Four-photon Rabi model with a Kerr term: which of two sectors lies lower

A doublet (σz = ±1, σ₊ = σ₋† = |↑⟩⟨↓|) couples to an untruncated oscillator a. In units of a's quantum,
H = a†a + 2.5σz + 0.2a†²a² + 0.08(a⁴ + a†⁴)(σ₊ + σ₋).
E₁ is the lowest energy among the states that H connects to |0,↓⟩ (no quanta), and E₂ the same for |1,↓⟩. Enclose E₂ − E₁.

Bounds are rounded outwards (lower ones down, upper ones up), and pivots are rounded down. Gaps come from the printed numbers.

First sector. a⁴σ₊ annihilates |0,↓⟩, and a†⁴σ₊ and a†⁴σ₋ alternately generate |0,↓⟩, |4,↑⟩, |8,↓⟩, |12,↑⟩, |16,↓⟩, …. In this chain d(n) = ⟨n|H|n⟩ and β(n) = ⟨n−1|H|n⟩², counting sites from 0.
|8j,↓⟩: d(2j) = 8j − 2.5 + 0.2(8j)(8j−1) = 12.8j² + 6.4j − 2.5, β(2j) = 0.0064(8j)(8j−1)(8j−2)(8j−3).
|8j+4,↑⟩: d(2j+1) = (8j+4) + 2.5 + 0.2(8j+4)(8j+3) = 12.8j² + 19.2j + 8.9, β(2j+1) = 0.0064(8j+4)(8j+3)(8j+2)(8j+1).
Thus d = −2.5, 8.9, 16.7, 40.9, 61.5, 98.5, 131.9, 181.7, … and β = 0, 0.1536, 10.752, 76.032, 279.552, 744.192, 1632.1536, 3144.96, ….

Second sector. a⁴σ₊ annihilates |1,↓⟩, and a†⁴σ₊ and a†⁴σ₋ alternately generate |1,↓⟩, |5,↑⟩, |9,↓⟩, |13,↑⟩, |17,↓⟩, ….
|8j+1,↓⟩: d(2j) = (8j+1) − 2.5 + 0.2(8j+1)(8j) = 12.8j² + 9.6j − 1.5, β(2j) = 0.0064(8j+1)(8j)(8j−1)(8j−2).
|8j+5,↑⟩: d(2j+1) = (8j+5) + 2.5 + 0.2(8j+5)(8j+4) = 12.8j² + 22.4j + 11.5, β(2j+1) = 0.0064(8j+5)(8j+4)(8j+3)(8j+2).
Thus d = −1.5, 11.5, 20.9, 46.7, 68.9, 107.5, 142.5, 193.9, … and β = 0, 0.768, 19.3536, 109.824, 365.568, 919.296, 1943.04, 3648.1536, ….

In the first sector, ψ = (50, −2) has Σψ² = 2504 and Σdψ² = −6250 + 35.6 = −6214.4, and the links subtract 2(100√0.1536) ≥ 78.3, so ⟨H⟩ ≤ (−6214.4 − 78.3)/2504 ≤ −2.513. For any weight q > 0, a link can lower the energy by at most qψ(n)² + (β/q)ψ(n−1)², by a completed square. So H ≥ diag R, with R(n) = d(n) − q(n) − β(n+1)/q(n+1) and q(0) = 0. In the second sector, q(2j) = 0.16(8j+1)(8j) and q(2j+1) = 0.16(8j+5)(8j+4) give
R(2j) = 12.8j² + 9.6j − 1.5 − 0.16(8j+1)(8j) − 0.04(8j+3)(8j+2) = 6.72j − 1.74,
R(2j+1) = 12.8j² + 22.4j + 11.5 − 0.16(8j+5)(8j+4) − 0.04(8j+7)(8j+6) = 6.72j + 6.62.
Beyond site 3, R(n) ≥ R(4) = 11.7 ≥ x = −1.565, so there the pivots of H − x, eliminated inwards by p(n) = d(n) − x − β(n+1)/p(n+1), are at least q(n). From q(4) = 43.52, rounding down:
p(3): 48.265 − 365.568/43.52 → 39.865
p(2): 22.465 − 109.824/39.865 → 19.71
p(1): 13.065 − 19.3536/19.71 → 12.083
p(0): 0.065 − 0.768/12.083 → 0.001
All are positive, so E₂ ≥ −1.565 > −2.513 ≥ E₁.

Conversely, for E₂, ψ = (100, −7, 2) has Σψ² = 10053 and Σdψ² = −15000 + 563.5 + 83.6 = −14352.9, and the links subtract 2(700√0.768 + 14√19.3536) ≥ 1350, so ⟨H⟩ ≤ (−14352.9 − 1350)/10053 ≤ −1.562. For E₁, q(2j) = 0.16(8j)(8j−1) and q(2j+1) = 0.16(8j+4)(8j+3) give
R(2j) = 12.8j² + 6.4j − 2.5 − 0.16(8j)(8j−1) − 0.04(8j+2)(8j+1) = 6.72j − 2.58,
R(2j+1) = 12.8j² + 19.2j + 8.9 − 0.16(8j+4)(8j+3) − 0.04(8j+6)(8j+5) = 6.72j + 5.78.
Beyond site 3, R(n) ≥ R(4) = 10.86 ≥ x = −2.516, and from q(4) = 38.4:
p(3): 43.416 − 279.552/38.4 → 36.136
p(2): 19.216 − 76.032/36.136 → 17.111
p(1): 11.416 − 10.752/17.111 → 10.787
p(0): 0.016 − 0.1536/10.787 → 0.001
Hence 0.948 ≤ E₂ − E₁ ≤ −1.562 + 2.516 = 0.954.

With more digits, and the two gaps' sum relative to the splitting of about 0.951:
last site kept | E₁ | E₂ | both gaps/splitting | decided | time
1 | [−2.5151, −2.5134] | [−1.5675, −1.5588] | 0.011 | yes | 9 ms
2 | [−2.51433, −2.51415] | [−1.5641, −1.5629] | 0.0015 | yes | 10 ms
3 | [−2.514241, −2.514224] | [−1.56357, −1.56344] | 1.5e-4 | yes | 9 ms
4 | [−2.5142359, −2.5142333] | [−1.563535, −1.563514] | 2.5e-5 | yes | 10 ms
So 0.950698 ≤ E₂ − E₁ ≤ 0.950722 from the last row, against 1 without the coupling. The last row's upper states have ⟨a†a⟩ ≈ 0.00568 and ⟨σz⟩ ≈ −0.997, against ⟨a†a⟩ ≈ 1.02 and ⟨σz⟩ ≈ −0.990 (uncertified).

With the couplings scaled by λ:
λ | E₂ − E₁
0.25 | [0.997, 0.998]
0.5 | [0.988, 0.989]
0.75 | [0.973, 0.974]
1 | [0.950, 0.951]
1.25 | [0.918, 0.919]